Bottom of the lowest band, from local energies, in a tetragonal lattice with space group P4/nbm

A particle in the infinite continuum has H = −∇² + V, where

V = −2 C₁ − 1.5 C₂
C₁ = cos z
C₂ = sin 2x cos y sin z − cos x sin 2y sin z

The coordinates are the phases bᵢ·r of the cell's reciprocal basis, so ∇² = ∂x² + ∂y² + 1.5∂z², with energies in units of ħ²b₁²/2m. Reciprocal vectors G = (h, j, l) have integer entries, and |G|² = h² + j² + 1.5l². Bound the least energy E₀, which is measured from V's mean.

Bounds are rounded outwards (lower ones down, upper ones up). Percentages come from the printed numbers.

Term by term V ≥ −(2×1 + 1.5×2) = −5, and subdividing the cell proves V ≥ v = −3.06. To improve on E₀ ≥ −3.06, write H = (∇ + ∇S)†·(∇ + ∇S) + ε, with S real and periodic. Here ε = V + ∇²S − |∇S|² is the local energy of exp(−S). The first term is nonnegative and annihilates exp(−S), so min ε ≤ E₀ ≤ max ε (Barta).

Build S from C₁ and C₂. Each symmetrized wave C below has −∇²C = tC, so its coefficient in ∇Cᵢ·∇Cⱼ is that in CᵢCⱼ times (tᵢ + tⱼ − t)/2.

wave | t | size at most
C₁ | 1.5 | 1
C₂ | 6.5 | 2
C₃ = sin x sin y | 2 | 1
C₄ = cos 2x + cos 2y | 4 | 2
C₅ = cos 2z | 6 | 1
C₆ = sin x sin y cos 2z | 8 | 1
C₇ = sin 3x sin y + sin x sin 3y | 10 | 2
C₈ = cos 2x cos 2z + cos 2y cos 2z | 10 | 2
C₉ = sin 2x cos y sin 2z − cos x sin 2y sin 2z | 11 | 2
C₁₀ = cos 4x + cos 4y | 16 | 2
C₁₁ = sin 3x sin y cos 2z + sin x sin 3y cos 2z | 16 | 2
C₁₂ = sin 3x sin 3y | 18 | 1
C₁₃ = cos 4x cos 2y + cos 2x cos 4y | 20 | 2
C₁₄ = cos 4x cos 2z + cos 4y cos 2z | 22 | 2
C₁₅ = sin 3x sin 3y cos 2z | 24 | 1
C₁₆ = cos 4x cos 2y cos 2z + cos 2x cos 4y cos 2z | 26 | 2

C₁² = 1/2 + (1/2) C₅, so |∇C₁|² = 3/4 − (3/4) C₅
C₁C₂ = (1/2) C₉, so ∇C₁·∇C₂ = −(3/4) C₉
C₂² = 1/4 − (1/4) C₃ + (1/8) C₄ − (1/4) C₅ + (1/4) C₆ − (1/4) C₇ − (1/8) C₈ − (1/8) C₁₀ + (1/4) C₁₁ − (1/4) C₁₂ − (1/8) C₁₃ + (1/8) C₁₄ + (1/4) C₁₅ + (1/8) C₁₆, so |∇C₂|² = 13/8 − (11/8) C₃ + (9/16) C₄ − (7/8) C₅ + (5/8) C₆ − (3/8) C₇ − (3/16) C₈ + (3/16) C₁₀ − (3/8) C₁₁ + (5/8) C₁₂ + (7/16) C₁₃ − (9/16) C₁₄ − (11/8) C₁₅ − (13/16) C₁₆

For S = s₁C₁ + s₂C₂, ε has mean −0.75 s₁² − 1.625 s₂², and its terms include C₁ times −2 − 1.5 s₁ and C₂ times −1.5 − 6.5 s₂.

The coefficients −4/3 and −3/13 would make ∇²S cancel V. Tuned for a term-by-term estimate, S = −0.27 C₁ − 0.23 C₂ gives
ε = −0.1406375 − 1.595 C₁ − 0.005 C₂ + 0.0727375 C₃ − 0.02975625 C₄ + 0.1009625 C₅ − 0.0330625 C₆ + 0.0198375 C₇ + 0.00991875 C₈ + 0.09315 C₉ − 0.00991875 C₁₀ + 0.0198375 C₁₁ − 0.0330625 C₁₂ − 0.02314375 C₁₃ + 0.02975625 C₁₄ + 0.0727375 C₁₅ + 0.04298125 C₁₆.
The waves add up to at most 2.4742 in size, so E₀ ≥ −2.615.

Tuned for the true minimum, S = −0.63 C₁ − 0.19 C₂ gives
ε = −0.3563375 − 1.055 C₁ − 0.265 C₂ + 0.0496375 C₃ − 0.02030625 C₄ + 0.3292625 C₅ − 0.0225625 C₆ + 0.0135375 C₇ + 0.00676875 C₈ + 0.17955 C₉ − 0.00676875 C₁₀ + 0.0135375 C₁₁ − 0.0225625 C₁₂ − 0.01579375 C₁₃ + 0.02030625 C₁₄ + 0.0496375 C₁₅ + 0.02933125 C₁₆.
Subdivision proves −1.213 ≤ ε ≤ 1.13 everywhere.

Since min ε is concave in S, it can be maximized numerically, and then proved by subdivision. The listed waves join S in order of their terms' sizes in the last ε above. The shortfall is measured from the upper end of −0.9511 ≤ E₀ ≤ −0.9510, which Ritz's method and a Schur complement give in 590 fully symmetric functions (the ground state is positive, so it has that symmetry).

waves in S | rounded coefficients of C₁, C₂ | E₀ ≥ | relative shortfall | time
C₁ and C₂ | −0.62, −0.19 | −1.209 | 27% | 0.3 s
+ C₅, C₉ | −0.81, −0.20 | −1.138 | 20% | 0.4 s
+ C₃, C₁₅, C₁₆ | −0.82, −0.21 | −1.080 | 14% | 0.7 s
+ C₄, C₇, C₁₁, C₁₃, C₁₄ | −0.84, −0.21 | −1.023 | 7.6% | 0.7 s
+ C₆, C₈, C₁₀, C₁₂ | −0.85, −0.21 | −1.005 | 5.7% | 1.1 s
+ 16 more from the previous row's ε | −0.95, −0.22 | −0.973 | 2.3% | 1.8 s

The dual of the first row minimizes the energy over densities subject only to the uncertainty relation ⟨−∇²⟩ ≥ (9/16) ⟨C₁⟩²/⟨3/4 − (3/4) C₅⟩ and those for other mixtures of C₁ and C₂. These means are uncertified:

mean of | relaxed density | ground state
C₁ | 0.65 | 0.66
C₂ | 0.24 | 0.08
−∇² | 0.45 | 0.50

Second-order perturbation theory gives −2²×(1/2)/1.5 − 1.5²×(1/4)/6.5 ≈ −1.420, which is provably too low, by about 49% of |E₀|.